Pairing of 36 active electrons in shells of a spherical metal cluster: quasi-spin bounds

Above twelve frozen levels, the model keeps six levels (3p, 1j, 2g, 3d, 4s, 1k) at ε = 0, 1.7, 1.8, 3.3, 3.9, 4.5 (in model units), with room for Ω = 3, 15, 9, 5, 1, 17 time-reversed pairs. All 36 electrons are paired (seniority 0). With p_j pairs in level j, and S₊ = Σ S_j₊ creating a pair in any state,
H = 3.4 p₂ + 3.6 p₃ + 6.6 p₄ + 7.8 p₅ + 9 p₆ − G S₊S₋, G = 0.15.
Bound the lowest energy E in this sector.

Bounds are rounded outwards (lower ones down, upper ones up), and the terms that go into them to the safe side. Gaps come from the printed numbers, unless stated otherwise.

The levels are quasi-spins 3/2, 15/2, 9/2, 5/2, 1/2, 17/2, with S_j₊S_j₋ = p_j(Ω_j − p_j + 1). The Fermi sea p = (3, 15, 0, 0, 0, 0) gives E ≤ 51 − 0.15·(3·1 + 15·1) = 48.3. The total quasi-spin is ≤ 25, so its Casimir gives S₊S₋ ≤ 18·33 = 594 and E ≥ 51 − 0.15·594 = −38.1. The state φ that attains 594 fills each level to 9/25, and has energy (9/25)·277.2 − 89.1 ≤ 10.7.

Schur complement. The state φ draws 18 of 50 places without replacement, so its energy variance is (18·32/49)·[1945.68/50 − (277.2/50)²] ≤ 96.13. Orthogonal to φ the quasi-spin is ≤ 24, so S₊S₋ ≤ 17·32 and H ≥ 51 − 0.15·544 = −30.6. With φ's energy rounded down, the lower root of (10.69 − E)(−30.6 − E) = 96.13 gives E ≥ −32.9.

Pair vibrations (RPA). Close the lowest three levels, with 27 pairs and energy 83.4. Let b = S_j₋/√Ω_j above and S_j₊/√Ω_j below. Then b†b is at most the number of excitations and [b, b†] ≤ 1, so Bogoliubov's sum of squares for true bosons, if stable, still bounds H from below. Give the bosons the coupling 0.038, and bound the other 0.112 of G by the Casimir. The modes solve
3/z + 15/(z − 3.4) + 9/(z − 3.6) + 5/(6.6 − z) + 1/(7.8 − z) + 17/(9 − z) = 1/0.038.
At z = 4.78 the left side is at most 0.63 + 10.87 + 7.63 + 2.75 + 0.34 + 4.03 < 1/0.038, so this chemical potential is stable, and the roots below that are ≤ 0.1, 3.52 and 4.78. Their shifts from the closed levels give the zero-point energy, and the nine missing pairs count at the chemical potential, so E ≥ 83.4 − 9·4.78 − (0.1 − 0) − (3.52 − 3.4) − (4.78 − 3.6) − 0.112·594 ≥ −27.6.

Two-level pieces. Write H as a sum of five pieces, each with one step of the spectrum and a share of G, so that E is at least the sum of their minima. With q pairs above level k, a piece is tridiagonal in q, for two quasi-spins that Perron–Frobenius makes maximal.
k | piece | quasi-spins | q | lowest ≥
1 | 3.4 q − 0.015 S₊S₋ | 3/2, 47/2 | 15 to 18 | 43.42
2 | 0.2 q − 0.006 S₊S₋ | 9, 16 | 0 to 18 | −1.64
3 | 3 q − 0.0765 S₊S₋ | 27/2, 23/2 | 0 to 18 | −27.24
4 | 1.2 q − 0.027 S₊S₋ | 16, 9 | 0 to 18 | −10.86
5 | 1.2 q − 0.0255 S₊S₋ | 33/2, 17/2 | 0 to 17 | −10.42
Piece 1 has diagonal (43.53, 46.66, 49.85, 53.1) and off-diagonal −0.015·(√1536, √2108, √1620). Shifted by −43.42, its pivots are 0.110, 0.0982, 1.60, 9.5 > 0.
Summing all five, E ≥ −6.8.

Barta. No off-diagonal element of H is positive, so E is at least the least local energy Hψ/ψ of any ψ > 0. With the amplitude Π x_j^p_j on each placement of the 18 pairs, Hψ/ψ = Σ 2ε_j p_j − G[18 + (Σ p_j/x_j)(Σ (Ω_j − p_j) x_j)]. For x = 1, 0.59, 0.57, 0.385, 0.345, 0.31, the five lowest of the 4,779 fillings p and the highest are
(3, 15, 0, 0, 0, 0): 51 − 0.15·(18 + 28.424·12.67) ≥ −5.72
(3, 6, 9, 0, 0, 0): 52.8 − 0.15·(18 + 28.959·12.85) ≥ −5.72
(3, 14, 1, 0, 0, 0): 51.2 − 0.15·(18 + 28.484·12.69) ≥ −5.72
(3, 7, 8, 0, 0, 0): 52.6 − 0.15·(18 + 28.9·12.83) ≥ −5.72
(3, 13, 2, 0, 0, 0): 51.4 − 0.15·(18 + 28.543·12.71) ≥ −5.72
(3, 3, 0, 0, 0, 12): 118.2 − 0.15·(18 + 46.795·16.03) ≥ 2.98
So E ≥ −5.72.

The projected BCS state (S₁₊ + 0.61 S₂₊ + 0.6 S₃₊ + 0.39 S₄₊ + 0.33 S₅₊ + 0.29 S₆₊)¹⁸|0⟩/18! has a squared norm of about 372, the t¹⁸ coefficient of (1 + t)³ (1 + 0.3721 t)¹⁵ (1 + 0.36 t)⁹ (1 + 0.1521 t)⁵ (1 + 0.1089 t) (1 + 0.0841 t)¹⁷. It has ⟨p⟩ ≈ 2.15, 7.19, 4.24, 1.35, 0.208, 2.86 and, from unrounded values, Σ 2ε_j⟨p_j⟩ ≤ 75.9623 and ⟨S₊S₋⟩ ≥ 517.5798, so E ≤ 75.9623 − 0.15·517.5798 ≤ −1.674. Barta's least and greatest local energies Hψ/ψ for a converged ψ > 0 (4,779 components, 0.2 s) give −1.683 ≤ E ≤ −1.682, with ⟨p⟩ ≈ 2.15, 7.24, 4.20, 1.34, 0.212, 2.86. That upper bound is a gain of 49.982 on the sea, of which this projected state misses 0.016%.

The column G = 0.15 gives the gap from each lower bound above to −1.682, as a share of that gain. The other two use their own gains, and retuned, unrounded bounds.
method | G = 0.0375 | G = 0.15 | G = 0.6 | time
Casimir | 289% | 73% | 15% | <1 ms
Schur | 291% | 62% | 6.6% | <1 ms
bosons | 98% | 52% | 12% | 0.2 s
two-level pieces | 44% | 10% | 0.59% | 0.1 s
Barta | 32% | 8.1% | 0.47% | 90 ms